Ising model on the lattice of corner-sharing octahedra: how to share the energy among clusters

The infinite lattice of corner-sharing octahedra consists of the integer points (x, y, z) with exactly one odd coordinate, with metric R² = x² + y² + z². Each site has a spin σ = ±1, and H = Σ J σᵢσⱼ − Σ h σᵢ, counting each pair once, with couplings labelled by symmetry class.

class | R² | example | pairs per site
1 | 2 | (1,0,0) to (0,1,0) | 4
2 | 4 | (0,1,0) to (2,1,0), ends share 2 class-1 neighbours | 2
2′ | 4 | (−1,0,0) to (1,0,0), ends share 4 class-1 neighbours | 1

Bound the ground-state energy per site, E₀, for (J₁, J₂, J₂′, h) = (4, −1, −1, 10), (3, 2, 1, 8) and (4, 1, −2, 22).

With spatial averages M = ⟨σ⟩ and C = ⟨σᵢσⱼ⟩, the energy per site is E = 4J₁C₁ + 2J₂C₂ + J₂′C₂′ − hM. If a cluster's energy ε averages to E over its symmetry images, then E₀ ≥ min ε. Equal shares divide each coefficient by the number of such terms in the cluster. Optimized shares, from a linear program, move weight between terms that are congruent under the lattice's symmetries. Consistent marginals also allow differences of congruent products that are not in H, which average to zero too. Every bound is checked exactly on all states. The clusters need not be nested, and a site's letter also stands for its value.

sites | cluster | terms in M, C₁, C₂, C₂′ | states up to symmetry
8 | a (0,0,−1), b (2,0,−1), c (0,−1,0), d (2,−1,0), e (0,1,0), f (2,1,0), g (0,0,1), k (2,0,1) | 8, 8, 4, 4 | 34
9 | a (0,0,−1), b (2,0,−1), c (0,−1,0), d (2,−1,0), e (1,0,0), f (0,1,0), g (2,1,0), k (0,0,1), l (2,0,1) | 9, 16, 4, 4 | 68
12 | a (0,0,−1), b (2,0,−1), c (0,2,−1), d (2,2,−1), e (1,0,0), f (0,1,0), g (2,1,0), k (1,2,0), l (0,0,1), m (2,0,1), o (0,2,1), p (2,2,1) | 12, 20, 10, 4 | 354
13 | a (1,0,−2), b (0,0,−1), c (2,0,−1), d (1,−2,0), e (0,−1,0), f (2,−1,0), g (1,0,0), k (0,1,0), l (2,1,0), m (1,2,0), o (0,0,1), p (2,0,1), r (1,0,2) | 13, 24, 8, 4 | 756

The 8-site cluster can be checked by hand. The table below lists its states up to symmetry, with their sums of the terms in M, C₁, C₂, C₂′, and their energies.
For (4, −1, −1, 10), equal shares for (M, C₁, C₂, C₂′) are (−5/4, 2, −1/2, −1/4), which gives ε₁ ≥ −19.
For (3, 2, 1, 8), equal shares are (−1, 3/2, 1, 1/4), which gives ε₂ ≥ −15.
For (4, 1, −2, 22), equal shares are (−11/4, 2, 1/2, −1/2), which gives ε₃ ≥ −20.

abcdefgk | sums of its terms | 4ε₁ | 4ε₂ | 4ε₃
++++++++ | 8, 8, 4, 4 | 12 | 36 | −24
+++++++− | 6, 4, 2, 2 | −4 | 10 | −34
++++++−− | 4, 0, 4, 0 | −28 | 0 | −36
+++++−+− | 4, 4, 0, 0 | 12 | 8 | −12
+++++−−+ | 4, 0, 0, 0 | −20 | −16 | −44
+++++−−− | 2, 0, 2, −2 | −12 | −2 | −14
++++−−−− | 0, 0, 4, −4 | −4 | 12 | 16
+++−+−++ | 4, 0, 0, 4 | −24 | −12 | −52
+++−+−+− | 2, 4, −2, 2 | 24 | 10 | 2
+++−+−−+ | 2, −4, −2, 2 | −40 | −38 | −62
+++−+−−− | 0, 0, 0, 0 | 0 | 0 | 0
+++−−+++ | 4, 0, 0, 0 | −20 | −16 | −44
+++−−++− | 2, 0, −2, −2 | −4 | −18 | −22
+++−−+−− | 0, 0, 0, −4 | 4 | −4 | 8
+++−−−++ | 2, −4, 2, 2 | −48 | −22 | −54
+++−−−+− | 0, 0, 0, 0 | 0 | 0 | 0
+++−−−−+ | 0, −4, 0, 0 | −32 | −24 | −32
+++−−−−− | −2, 0, 2, −2 | 8 | 14 | 30
++−−−−++ | 0, −8, 4, 4 | −76 | −28 | −64
++−−−−+− | −2, −4, 2, 2 | −28 | −6 | −10
++−−−−−− | −4, 0, 4, 0 | 12 | 32 | 52
+−+−+−+− | 0, 8, −4, 4 | 68 | 36 | 48
+−+−+−−+ | 0, 0, −4, 0 | 8 | −16 | −8
+−+−+−−− | −2, 4, −2, 2 | 44 | 26 | 46
+−+−−+−+ | 0, 0, −4, −4 | 12 | −20 | 0
+−+−−+−− | −2, 0, −2, −2 | 16 | −2 | 22
+−+−−−−− | −4, 4, 0, 0 | 52 | 40 | 76
+−−+−++− | 0, −8, −4, 4 | −60 | −60 | −80
+−−+−+−− | −2, −4, −2, 2 | −20 | −22 | −18
+−−+−−−− | −4, 0, 0, 0 | 20 | 16 | 44
+−−−−−+− | −4, 0, 0, 4 | 16 | 20 | 36
+−−−−−−+ | −4, 0, 0, 0 | 20 | 16 | 44
+−−−−−−− | −6, 4, 2, 2 | 56 | 58 | 98
−−−−−−−− | −8, 8, 4, 4 | 92 | 100 | 152

For (4, −1, −1, 10), take σ = −1 only where z ≡ 1 mod 2 (3-site cell). Its moments (M, C₁, C₂, C₂′) are (1/3, −1/3, 1, 1), so E₀ ≤ −35/3. The table gives a lowest state of each cluster under equal shares, and its lower bounds. Gaps, in brackets, are relative to the ordering energy (a uniformly random configuration’s energy minus this one’s), 35/3. Consistent marginals gain nothing over optimized shares on these clusters. An entry “same” repeats the bound to its left.

sites | lowest state | equal | optimized
8 | ++−−−−++ | −19 (63%) | same
9 | ++−−+−−++ | −109/9 (3.8%) | −35/3
12 | ++++−−−−++++ | −239/15 (37%) | −35/3
13 | +−−−+++++−−−+ | −524/39 (15%) | −35/3

So E₀ = −35/3. On 9 sites equal shares pick ++−−+−−++, which, averaged over the cluster's symmetries, gives ⟨ae⟩ = 0 but ⟨ac⟩ = −1, although these are congruent.

For (3, 2, 1, 8), take σ = −1 only where x + y + z ≡ 1 mod 4 (6-site cell). Its moments are (0, 0, −1, −1), so E₀ ≤ −5. Gaps, in brackets, are relative to the ordering energy, 5. Consistent marginals gain nothing over optimized shares on these clusters.

sites | lowest state | equal | optimized
8 | +−−+−++− | −15 (200%) | same
9 | +−−++−++− | −89/9 (98%) | −7 (40%)
12 | +++−−−+++++− | −109/15 (45%) | −17/3 (13%)
13 | ++−+−+−−+++−+ | −115/13 (77%) | −5

So E₀ = −5.

For (4, 1, −2, 22), take σ = −1 only where 2x + z ≡ 0 mod 4 (6-site cell). Its moments are (1/3, −1/3, 1/3, 1), so E₀ ≤ −14. Gaps, in brackets, are relative to the ordering energy, 14. Consistent marginals gain nothing over optimized shares on these clusters.

sites | lowest state | equal | optimized
8 | +−−+−++− | −20 (43%) | same
9 | ++++−++++ | −154/9 (22%) | −46/3 (9.5%)
12 | +++++−−+++++ | −268/15 (28%) | −14
13 | ++−+−++−+++−+ | −616/39 (13%) | −14

So E₀ = −14.

The linear programs for the two largest clusters took 0.1 s on 12 sites and 0.3 s on 13 sites.